Extended Bose–Hubbard model on the body-centred cubic lattice at filling 1/3

Each site of the infinite body-centred cubic lattice holds any number of bosons, n = b†b. A site has 8 neighbours.
H = −Σ_⟨ij⟩ K_ij + 2 Σ_⟨ij⟩ n_i n_j + Σ u_i, with K_ij = b_i†b_j + h.c. and u = 15n(n − 1).
Bound e, the lowest energy per site at mean density ⟨n⟩ = 1/3.

Bounds and percentage ranges are rounded outwards (lower ends down, upper ends up). Gaps and other percentages come from the printed numbers.

Anderson's bound writes H as a sum of overlapping cluster Hamiltonians h, each at least its lowest level. A chemical potential handles the density: replacing u by v = u + 8n shifts e by 8/3. Each h conserves N = Σ n, so small N can be diagonalized (levels at or near the minimum are rounded down, to certified floors). For the tail of large N, h is bounded by a sum of one-site floors, since ±K_ij ≤ n_i + n_j, and n_i n_j ≥ 0.
A bond has h = −K₁₂ + 2n₁n₂ + (1/8)(v₁ + v₂). On |1, 1⟩, |2, 0⟩ (symmetrized) it is [4, −2; −2, 23/4]. For N = 0…2 the lowest levels are 0, −0.0001, 2.692. For whole n the floor is 1.875n² − 1.875n ≥ 0 on each end, so h ≥ 0 for all N. So e ≥ −8/3 + 4 × (−0.0001) ≥ −2.668.

For the star of bonds around a site, let h be 0.56u + 0.21n at the centre, plus the mean of 0.44u + 0.03n − 4K + 8n n_centre over its 8 neighbours. For N = 0…6 the lowest levels are 0, −1.311, −1.492, −1.4938, −1.392, −1.216, −0.983, and none is below −0.700 from there to N = 14. For whole n the floor is 8.4n² − 12.19n ≥ 1.2n − 4.99 on the centre and 0.825n² − 1.32125n ≥ 1.2n − 1.7425 on each of 8 tips, so h ≥ 1.2N − 18.93, which is at least −0.93 from N = 15 on. The stars add up to H with u replaced by u + 0.24n, so e ≥ −0.08 − 1.4938 ≥ −1.574.

Trial states bound e from above. The best Gutzwiller product of one-site states that was found has probabilities P(0), P(1), … ≈ 0.674, 0.319, 0.007, <0.001, … with |⟨b⟩| = 0.53. From its unrounded amplitudes, on-site energy 0.2122, neighbours' interaction 0.8889 and hopping −2.2588 give e ≤ −1.157. Products of clusters of 2 sites, holding 1/8 of the bonds, give −1.178. Those of 4 sites, holding 1/4 of the bonds, give −1.198.

In the table, a cluster's bonds first have equal weights within a class, each with its share of its ends. Then each u, n, K_ij and n_i n_j gets its own weight. The chemical potential is optimized for every entry. Sectors up to the listed N are certified one by one, on symmetric states, which hold the lowest level by Perron–Frobenius. Gaps from the reweighted bounds to −1.198 are relative to T = 2.25, the size of the hopping energy in the cluster product.
clusters | sites | N ≤ | states in the largest sector | e ≥ (equal) | e ≥ (reweighted) | gap | seconds
bonds | 2 | 24 | 13 | −2.667 | −2.667 | 65% | 0.06
4-rings | 4, 4 | 5 | 10 | −2.100 | −2.100 | 40% | 0.07
stars | 9 | 15 | 609 | −1.583 | −1.574 | 17% | 0.7

Once averaged over the lattice's symmetries, a state has the same ⟨n⟩, ⟨u⟩ and ⟨K⟩ throughout each class, and reweighting exploits that. The optimum of the equally weighted stars has these uncertified averages:
part | averages | its best share of the class's u or K
α: 1 site of degree 8 | ⟨n⟩ = 0.41, ⟨u⟩ = 0.22 | 0.55
β: 8 sites of degree 1 | ⟨n⟩ = 0.26, ⟨u⟩ = 0.11 | 0.45
8 bonds α–β | ⟨K⟩ = 0.58 | 1.00
After reweighting, ⟨u⟩ = 0.17 on sites and ⟨K⟩ = 0.60 on bonds. Leaving the weights of n or of u unoptimized gives −1.578 or −1.576. With all weights free, also making equivalent sites agree on every P(n) up to n = 4 adds nothing visible. At the reweighted optimum (−1.574) the 9-site cluster has N = 3, and P(n) ≈ 0.672, 0.322, 0.006, <0.001, … on a site of degree 8, against 0.673, 0.320, 0.007, <0.001, … in the cluster product. Thus −1.574 ≤ e ≤ −1.198, and the Gutzwiller bound is too high by 1.8% to 19% of T.

With the hopping scaled by s, using reweighted stars:
s | e ≥ | Gutzwiller e ≤ | its largest |⟨b⟩|
1/4 | −0.258 | −0.043 | 0.48
1/2 | −0.526 | −0.197 | 0.52
3/4 | −0.981 | −0.603 | 0.52
5/4 | −2.181 | −1.731 | 0.54
3/2 | −2.799 | −2.320 | 0.55
2 | −4.056 | −3.531 | 0.55
As e is concave in s, the true hopping energy at s = 1 is at least (−4.056 + 1.198)/1 = −2.858 and at most (−1.198 + 0.526)/0.5 = −1.344.